Completing the square for a three-term power-law potential in three dimensions

(a) A particle in three dimensions has H = −∇² + V with V = r²/2 + r/4 − 1/r (ħ²/2m = 1). E₀ is its lowest energy with angular momentum ℓ = 1. Bound E₀ from below by factorizing H, and from above by a trial state.
(b) As in (a), with V = r²/2 + r/2 − 1/r.
(c) As in (a), with V = r²/2 + 9r − 1/r.

Bounds are rounded outwards (lower ones down, upper ones up). Gaps, and the percentages by which bounds miss, come from the rounded numbers as printed.

(a) Writing ψ = rYf(r), with Y a spherical harmonic, makes f a radial function in 5 dimensions, with ∇²f = f″ + 4f′/r and weight r⁴.

For real W(r), integrating ‖f′ + Wf‖² by parts gives H = A†A + U, with A = d/dr + W and U = V + div W − W², where div W = W′ + 4W/r (it is enough to treat f that vanish near r = 0). As A†A ≥ 0, E₀ ≥ inf U, and a number lies under U if the difference can be written with no negative term.

With W = a, U = r²/2 + r/4 − a² + (4a − 1)/r, and inf U is largest near a = 1.30. For W = 3/2,
  div W = 6/r and W² = 9/4
  U = r²/2 + r/4 − 9/4 + 5/r
  r(U − 51/20) = r³/2 + r²/4 − 24r/5 + 5 = (r − 8/5)²(r/2 + 21/20) + (4/5)(r − 17/10)² ≥ 0
so E₀ ≥ 51/20 = 2.55.

With W = br + a, U = (1/2 − b²)r² + (1/4 − 2ab)r + 5b − a² + (4a − 1)/r, and inf U is largest near a = 0.250 and b = 0.688. For W = 11r/16 + 1/4,
  div W = 55/16 + 1/r and W² = 121r²/256 + 11r/32 + 1/16
  U = 7r²/256 − 3r/32 + 27/8
  U − 369/112 = 7r²/256 − 3r/32 + 9/112 = (7/256)(r − 12/7)² ≥ 0
so E₀ ≥ 369/112 > 3.2946.

Upper bound. The mean energy of any trial state is at least E₀. The state f = e^(−a²r²/2) has ⟨rⁿ⁺²⟩/⟨rⁿ⟩ = (n + 5)/(2a²) and ⟨r⟩ = 8/(3√π·a), and kinetic energy 5a²/2. So ⟨H⟩ = 5a²/2 + 5/(4a²) + 2/(3√π·a) − 4a/(3√π), which has a minimum near a = 0.908, and a = 9/10 gives E₀ ≤ 81/40 + 125/81 + 20/(27√π) − 6/(5√π) < 3.3092.

So 3.2946 ≤ E₀ ≤ 3.3092, a gap of 0.71% of the kinetic energy (2.07). Numerically (uncertified) E₀ ≈ 3.30317. On the same scale the lower bounds 2.5500 and 3.2946 miss it by 36% and 0.41%, and the upper by 0.29%. In the numerical state, and for the last W, ⟨A†A⟩ makes up under 1% of E₀ − 369/112 and ⟨U − 369/112⟩ the rest.

(b) With W = a, U = r²/2 + r/2 − a² + (4a − 1)/r, and inf U is largest near a = 1.35. For W = 3/2,
  div W = 6/r and W² = 9/4
  U = r²/2 + r/2 − 9/4 + 5/r
  r(U − 59/20) = r³/2 + r²/2 − 26r/5 + 5 = (r − 8/5)²(r/2 + 3/10) + (9/5)(r − 23/15)² ≥ 0
so E₀ ≥ 59/20 = 2.95.

Upper bound. The state f = e^(−a²r²/2) has ⟨rⁿ⁺²⟩/⟨rⁿ⟩ = (n + 5)/(2a²) and ⟨r⟩ = 8/(3√π·a), and kinetic energy 5a²/2. So ⟨H⟩ = 5a²/2 + 5/(4a²) + 4/(3√π·a) − 4a/(3√π), which has a minimum near a = 0.935, and a = 11/12 gives E₀ ≤ 605/288 + 180/121 + 16/(11√π) − 11/(9√π) < 3.72.

So 2.95 ≤ E₀ ≤ 3.72, a gap of 35% of the kinetic energy (2.19). Numerically (uncertified) E₀ ≈ 3.710. On the same scale the lower bound misses it by 35%, and the upper by 0.46%. In the numerical state, ⟨A†A⟩ makes up 21% of E₀ − 59/20 and ⟨U − 59/20⟩ the other 79%.

(c) With W = a, U = r²/2 + 9r − a² + (4a − 1)/r, and inf U is largest near a = 2.23. For W = 2,
  div W = 8/r and W² = 4
  U = r²/2 + 9r − 4 + 7/r
  r(U − 73/6) = r³/2 + 9r² − 97r/6 + 7 = (1/2)r(r − 1)² + 10(r − 5/6)² + 1/18 ≥ 0
so E₀ ≥ 73/6 > 12.16.

With W = br + a, U = (1/2 − b²)r² + (9 − 2ab)r + 5b − a² + (4a − 1)/r, and inf U is largest near a = 1.60 and b = 0.708. For W = 2r/3 + 5/3,
  div W = 10/3 + 20/(3r) and W² = 4r²/9 + 20r/9 + 25/9
  U = r²/18 + 61r/9 + 5/9 + 17/(3r)
  r(U − 103/8) = r³/18 + 61r²/9 − 887r/72 + 17/3 = (r − 1)²(r/18 + 26/9) + 4(r − 5/6)² + 5r/72 ≥ 0
so E₀ ≥ 103/8 > 12.87.

Upper bound. The state f = e^(−a²r²/2) has ⟨rⁿ⁺²⟩/⟨rⁿ⟩ = (n + 5)/(2a²) and ⟨r⟩ = 8/(3√π·a), and kinetic energy 5a²/2. So ⟨H⟩ = 5a²/2 + 5/(4a²) + 24/(√π·a) − 4a/(3√π), which has a minimum near a = 1.50, and a = 3/2 gives E₀ ≤ 45/8 + 5/9 + 16/√π − 2/√π = 445/72 + 14/√π < 14.08.

So 12.87 ≤ E₀ ≤ 14.08, a gap of 21% of the kinetic energy (5.63). Numerically (uncertified) E₀ ≈ 14.036. On the same scale the lower bounds 12.16 and 12.87 miss it by 33% and 21%, and the upper by 0.78%. In the numerical state, and for the last W, ⟨A†A⟩ makes up 10% of E₀ − 103/8 and ⟨U − 103/8⟩ the other 90%.